Free energy of a sixteen-vertex model on the square lattice

Each edge of the infinite square lattice is empty (0) or carries a bond (1). A vertex has Boltzmann weight 3 with no bond or four bonds; 1 with one bond, two bonds at a right angle or three bonds; and is otherwise forbidden. Bound κ = lim Z^(1/N), where Z sums these weights on a rectangle of N vertices, with the outgoing edges free. The free energy per vertex is −kT ln κ.

Bounds are rounded outwards (lower ones down, upper ones up), and the gaps between them come from the printed numbers.

Let λₙ and μₙ be the growth factors of Z per row on an open strip and on a cylinder, with rows of n vertices. Building Z column by column instead uses a matrix S that is symmetric, because the weights are mirror symmetric. Rayleigh's principle for S, with half of a strip as trial vector, gives κ^(n−m) ≥ λₙ/λₘ for even m < n, and tr Sⁿ gives κⁿ ≤ μₙ for even n (Calkin–Wilf).

Each growth factor is the top eigenvalue of a transfer matrix T, in which a row stands for the n edges that lead to the next. Rows equivalent under spatial symmetry or exchanging 0 with 1 form one class. Entry (i, j) sums the weights of all rows of class j that can follow one of class i. Rows that are forbidden, or that nothing can follow, are left out.

With no vertices a row is one free edge, so λ₀ = 2.
Strip of 1, on 0 alone: λ₁ = 9.
Strip of 2, on 00, 01: T = [25 20; 20 16], so λ₂ = 41.
Cylinder of 2, joined both ways round, on 00, 01: T = [15 10; 10 6], so μ₂ = (21 + √481)/2 ≈ 21.466.
Strip of 3, on 000, 001, 010: T = [72 108 45; 54 90 36; 45 72 27] has the characteristic factor x³ − 189x² + 405x + 1458, so λ₃ ≈ 186.79.
Cylinder of 3, on 000, 001: T = [44 81; 27 53], so μ₃ = (97 + 9√109)/2 ≈ 95.481.
Strip of 4, on 0000, 0001, 0010, 0011, 0101, 0110: T = [217 304 250 136 100 118; 152 245 200 125 80 98; 125 200 155 98 62 80; 136 250 196 136 82 100; 100 160 124 82 46 64; 118 196 160 100 64 82] maps (39, 31, 25, 31, 20, 25) to (33303, 26448, 21228, 26310, 17022, 21108), so 21108/25 ≤ λ₄ ≤ 33303/39. Numerically, λ₄ ≈ 851.00.
Cylinder of 4, on 0000, 0001, 0011, 0101: T = [135 304 136 50; 76 195 98 31; 68 196 104 32; 50 124 64 18] maps (27, 17, 17, 11) to (11675, 7374, 7288, 4744), so 7288/17 ≤ μ₄ ≤ 7374/17. Numerically, μ₄ ≈ 432.14.
Strip of 5, on 00000, 00001, 00010, 00011, 00100, 00101, 00110, 01001, 01010, 01110: T = [675 900 720 720 369 540 612 540 225 324; 450 702 558 666 270 441 522 441 180 270; 360 558 423 540 234 360 432 342 135 216; 360 666 540 774 252 459 558 441 180 270; 369 540 468 504 216 324 450 360 144 225; 270 441 360 459 162 261 360 279 108 180; 306 522 432 558 225 360 468 360 144 225; 270 441 342 441 180 279 360 279 108 180; 225 360 270 360 144 216 288 216 81 144; 324 540 432 540 225 360 450 360 144 225] maps (32, 25, 20, 25, 20, 16, 20, 16, 13, 20) to (122805, 97452, 78057, 96660, 77904, 62424, 77184, 62262, 50085, 77400), so 122805/32 ≤ λ₅ ≤ 78057/20. Numerically, λ₅ ≈ 3877.1.
Cylinder of 6, on 000000, 000001, 000011, 000101, 000111, 001001, 001011, 010101: T = [1362 4146 3036 2280 1344 1167 2040 250; 691 2398 2148 1446 1032 732 1398 155; 506 2148 2308 1470 1182 726 1500 160; 380 1446 1470 913 741 447 906 97; 448 2064 2364 1482 1240 714 1524 164; 389 1464 1452 894 714 475 924 88; 340 1398 1500 906 762 462 940 92; 250 930 960 582 492 264 552 66] maps (27, 17, 17, 11, 17, 11, 11, 7) to (243823, 153904, 151284, 98034, 150520, 98052, 97432, 63084), so 150520/17 ≤ μ₆ ≤ 153904/17. Numerically, μ₆ ≈ 8945.2.

Each eigenvalue lies between a Rayleigh quotient and the largest ratio (Tv)ᵢ/vᵢ of a positive vector (Collatz–Wielandt), and what follows uses those enclosures unrounded, or the exact values. The table skips some odd n, takes the best m, and gives the least gap so far in ln κ over the estimated entropy, Δ ≈ 1.11 per vertex.
n | m | κ ≥ | κ ≤ | gap/Δ | time
1 | 0 | 4.5000 | – | – | <0.01 s
2 | 0 | 4.5276 | 4.6332 | 2.1% | <0.01 s
3 | 2 | 4.5558 | – | 1.5% | <0.01 s
4 | 2 | 4.5558 | 4.5594 | 0.071% | <0.01 s
5 | 4 | 4.5559 | – | 0.069% | <0.01 s
6 | 4 | 4.55591 | 4.55616 | 0.0049% | <0.01 s
8 | 6 | 4.555910 | 4.555931 | 0.00042% | <0.01 s
10 | 8 | 4.5559104 | 4.5559123 | 3.8×10⁻⁵% | <0.01 s
12 | 10 | 4.55591046 | 4.55591064 | 3.6×10⁻⁶% | 0.04 s
14 | 12 | 4.555910465 | 4.555910484 | 3.8×10⁻⁷% | 0.2 s

Altogether 1.5164253932 ≤ ln κ ≤ 1.5164253975. With all weights raised to the powers 1 ∓ 0.0002, μ₁₄ gives κ ≤ 4.555542379 and κ ≤ 4.556278688. As ln κ is convex in that power, chords to κ ≥ 4.555910465 bound its slope, the mean log weight per vertex: 0.40398 ≤ ⟨ln w⟩ ≤ 0.40410. So the entropy has 1.11232 ≤ ln κ − ⟨ln w⟩ ≤ 1.11245.